Second-order bounds on the occupation of 3a₁′ in cyclic B₃⁺

B₃⁺ is an equilateral triangle in the yz plane with a vertex on the z axis. It has B–B = 1.58 Å. Ĥ is the Coulomb Hamiltonian of 8 electrons (6 more are frozen) in 9 orbitals: 2a₁′² 2e′⁴ 1a₂″² of Hartree–Fock (RHF) in cc-pVDZ, and the span of their 5 most occupied MP2 natural virtuals. Its rounded integrals define a finite-basis problem, not the continuum one. Energies are in Eh, with totals counted from E(RHF) = −73.432 Eh. The Fock levels are 2a₁′ −1.115, 2e′ −0.697, 1a₂″ −0.610, 3a₁′ −0.193, 3e′ −0.132 and 1e″ −0.016. Percentages are uncertified weights of vectors in excitations i → a of the RHF determinant (only the largest are listed).

ψ is the lowest of 1380 ¹A₁ states (in C₂v), and A is the occupation of 3a₁′, the number of electrons in that orbital. Operators are projected on these states. Enclose ⟨A⟩ in ψ with a width quadratic in the error of the trial states φ: configuration interaction with at most a given number of unpaired electrons, the seniority. A sharp floor under the second level may be used. Bounds are rounded outwards. Widths are taken from the printed bounds; other table entries, intermediate steps and diagnostics use unrounded values.

As exceptions, shares of the width and ratios quoted in the text come from the printed numbers. The bound s on the sine of φ's angle to ψ is rounded up.

The one-electron matrix of A has the rounded eigenvalues 0 (×8), 1. Filling the unrounded ones from either end with 4 pairs gives A₋ = 0 ≤ A ≤ A₊ = 2. The second ¹A₁ level (78% 2e′ → 3a₁′), rounded down, is β = 0.072. A verified Cholesky factorization of Ĥ − β plus a rank-one term proves that only ψ lies below it (this step needs the whole matrix, and is not timed below). Let E and a be the means in φ, r = (Ĥ − E)φ, σ = ‖r‖ and f = (A − a)φ. By Temple and Eckart, the sine of φ's angle to ψ is at most s = σ/√(σ² + (β − E)²).

For x ⊥ φ, subtracting [Ĥ, |x⟩⟨φ| − |φ⟩⟨x|] from A leaves ⟨A⟩ unchanged since ψ is an eigenstate (the hypervirial theorem). In φ, the mean becomes a′ = a − 2⟨r, x⟩ and the spread ρ = ‖f − Kx‖, where K is Ĥ − E projected off φ. Splitting ψ along and across φ then puts ⟨A⟩ between a′ ∓ 2sρ + s²(A∓ − a′ ∓ 2σ‖x‖), and solving Kx ≈ f removes the term linear in s.

Seniority 6 has E = −0.1406 and σ = 0.01104, so s = 0.01104/√(0.01104² + 0.2126²) ≈ 0.0519. It has a = 0.08430, ‖f‖ = 0.3311 and ⟨r, f⟩ = 0. On f, K has mean 0.58812 and root mean square 0.66373, so the best multiple is x = (0.58812/0.66373²) f = 1.34 f, with ρ = 0.3311×√(1 − (0.58812/0.66373)²) ≈ 0.153. With x minimizing ρ among m vectors f, Kf, …:
m | ms | ρ | ‖x‖ | a′ | 2sρ | lower | upper
0 | – | 0.331 | 0 | 0.08430 | 0.0344 | 0.049 | 0.124
1 | 21 | 0.153 | 0.442 | 0.08430 | 0.0159 | 0.068 | 0.106
2 | 50 | 0.0752 | 0.634 | 0.08455 | 0.00780 | 0.076 | 0.098
4 | 78 | 0.0243 | 0.736 | 0.08446 | 0.00252 | 0.081 | 0.093
8 | 120 | 0.00314 | 0.762 | 0.08448 | 0.000325 | 0.0838 | 0.0901
16 | 170 | 2.17×10⁻⁵ | 0.763 | 0.08448 | 2.25×10⁻⁶ | 0.0842 | 0.0897

At m = 8 the bounds are 0.08448 − 0.000325 − 0.00269×(0.084 + 0.017) and 0.08448 + 0.000325 + 0.00269×(1.916 + 0.017). The two terms in ρ are then 10% of the width, against 92% at m = 0. The last x is 35% 2e′² → 3a₁′², 19% 2e′² → 3a₁′ 3e′ and 6.7% 2e′ 1a₂″ → 3a₁′ 1e″, and its largest contribution to a′ − a is 0.00017 (2a₁′ 2e′² 1a₂″ → 3a₁′ 3e′² 1e″).

Diagonalization gives 0.0845, from which these errors are counted. Each row uses the first m within 15% of its best width (before clipping to A's range), and the last column divides its width by 0.0845, the distance from RHF's 0 to the uncertified true 0.0845 (A₋ or A₊ marks a bound no better than that):
φ | dimension | σ | s | error of a | of the last a′ | width at m = 0 | m used | lower | upper | relative width
RHF | 1 | 0.358 | 0.981 | −0.085 | −0.085 | 2.0 | 0 | A₋ | A₊ | 24
seniority 0 | 126 | 0.252 | 0.891 | −0.061 | −0.048 | 2.0 | 1 | A₋ | 1.9 | 22
seniority 2 | 406 | 0.239 | 0.859 | −0.033 | −0.030 | 2.0 | 1 | A₋ | 1.9 | 22
seniority 4 | 1006 | 0.0606 | 0.278 | −0.0078 | −0.0024 | 0.41 | 8 | 0.06 | 0.24 | 2.1
seniority 6 | 1366 | 0.0110 | 0.0519 | −0.00022 | −4.4×10⁻⁵ | 0.075 | 8 | 0.0838 | 0.0901 | 0.075

For RHF the commutator gains less than 15%. From seniority 0 to seniority 6, s falls 17-fold, the plain width 27-fold and the corrected one 300-fold. The largest changes of occupation from RHF are 2e′ −0.261, 1a₂″ −0.095, 3a₁′ +0.085, 3e′ +0.170 and 1e″ +0.111 (uncertified).

Changing B–B from 1.58 Å, with new orbitals, seniority 6 gives:
B–B | RHF | range | s | m | ρ | a′ | lower | upper
1.40 Å | 0 | [0, 2] | 0.040 | 8 | 0.0024 | 0.0711 | 0.0708 | 0.0743
1.80 Å | 0 | [0, 2] | 0.068 | 8 | 0.0046 | 0.100 | 0.098 | 0.110
2.10 Å | 0 | [0, 2] | 0.068 | 16 | 0.00025 | 0.0947 | 0.0941 | 0.1035
2.50 Å | 0 | [0, 2] | 0.083 | 16 | 0.00058 | 0.078 | 0.077 | 0.092

So ⟨A⟩ rises at each step up to 1.80 Å.